Bottom of the lowest band, from local energies, in a square lattice with plane group p4

A particle in the infinite continuum has H = −∇² + V, where

V = −1.5 C₁ + 1.5 C₂
C₁ = cos 2x + cos 2y
C₂ = cos(2x − y) + cos(x + 2y)

Lengths are in units of a/2π and energies of (2πħ/a)²/2m, for a square of side a. Reciprocal vectors G = (h, j) have integer entries, and |G|² = h² + j². Bound the least energy E₀, which is measured from V's mean.

Bounds are rounded outwards (lower ones down, upper ones up). Percentages come from the printed numbers.

Term by term, V ≥ v = −(1.5×2 + 1.5×2) = −6. To improve on E₀ ≥ −6, write H = (∇ + ∇S)†·(∇ + ∇S) + ε, with S real and periodic. Here ε = V + ∇²S − |∇S|² is the local energy of exp(−S). The first term is nonnegative and annihilates exp(−S), so min ε ≤ E₀ ≤ max ε (Barta).

Build S from C₁ and C₂. Each symmetrized wave C below has −∇²C = tC, so its coefficient in ∇Cᵢ·∇Cⱼ is that in CᵢCⱼ times (tᵢ + tⱼ − t)/2.

wave | t | size at most
C₁ | 4 | 2
C₂ | 5 | 2
C₃ = cos x + cos y | 1 | 2
C₄ = cos(2x + y) + cos(x − 2y) | 5 | 2
C₅ = cos 2x cos 2y | 8 | 1
C₆ = cos(3x + y) + cos(x − 3y) | 10 | 2
C₇ = cos(3x + 2y) + cos(2x − 3y) | 13 | 2
C₈ = cos 4x + cos 4y | 16 | 2
C₉ = cos(4x − y) + cos(x + 4y) | 17 | 2
C₁₀ = cos(4x − 2y) + cos(2x + 4y) | 20 | 2

C₁² = 1 + 2 C₅ + (1/2) C₈, so |∇C₁|² = 4 − 2 C₈
C₁C₂ = (1/2) C₃ + (1/2) C₄ + (1/2) C₇ + (1/2) C₉, so ∇C₁·∇C₂ = 2 C₃ + C₄ − C₇ − 2 C₉
C₂² = 1 + C₆ + (1/2) C₁₀, so |∇C₂|² = 5 − (5/2) C₁₀

For S = s₁C₁ + s₂C₂, ε has mean −4 s₁² − 5 s₂², and its terms include C₁ times −1.5 − 4 s₁ and C₂ times 1.5 − 5 s₂.

The coefficients −0.375 and 0.3 would make ∇²S cancel V. Tuned for a term-by-term estimate, S = −0.05 C₁ + 0.3 C₂ gives
ε = −0.46 − 1.3 C₁ + 0.06 C₃ + 0.03 C₄ − 0.03 C₇ + 0.005 C₈ − 0.06 C₉ + 0.225 C₁₀.
The waves add up to at most 3.420 in size, so E₀ ≥ −3.88.

Tuned for the true minimum, S = −0.34 C₁ + 0.14 C₂ gives
ε = −0.5604 − 0.14 C₁ + 0.8 C₂ + 0.1904 C₃ + 0.0952 C₄ − 0.0952 C₇ + 0.2312 C₈ − 0.1904 C₉ + 0.049 C₁₀.
Subdivision proves −2.26 ≤ ε ≤ 1.4 everywhere.

Since min ε is concave in S, it can be maximized numerically, and then proved by subdivision. The listed waves join S in order of their terms' sizes in the last ε above. The shortfall is measured from the upper end of −1.48144 ≤ E₀ ≤ −1.48143, which Ritz's method and a Schur complement give in 448 fully symmetric functions (the ground state is positive, so it has that symmetry).

waves in S | rounded coefficients of C₁, C₂ | E₀ ≥ | relative shortfall | time
C₁ and C₂ | −0.33, 0.14 | −2.258 | 52% | 15 ms
+ C₃, C₈ | −0.33, 0.17 | −1.951 | 32% | 49 ms
+ C₄, C₇, C₉ | −0.27, 0.19 | −1.744 | 18% | 0.1 s
+ C₅, C₆, C₁₀ | −0.27, 0.19 | −1.705 | 15% | 0.2 s
+ 10 more from the previous row's ε | −0.26, 0.20 | −1.513 | 2.1% | 0.6 s
+ 20 more from the previous row's ε | −0.25, 0.21 | −1.4859 | 0.30% | 2.2 s

Add one wave to C₁ and C₂ and optimize again, for six of the eight others. C₃ with a rounded coefficient of 0.57 gives E₀ ≥ −2.048 (removing 27% of the shortfall), C₄ with 0.10 gives −2.214 (5.7%), C₇ with −0.021 gives −2.222 (4.6%), C₈ with 0.020 gives −2.030 (29%), C₉ with −0.021 gives −1.988 (35%) and C₁₀ with 0.016 gives −2.048 (27%).

Second-order perturbation theory gives −1.5²×1/4 − 1.5²×1/5 ≈ −1.013, which is provably too high, by about 32% of |E₀|.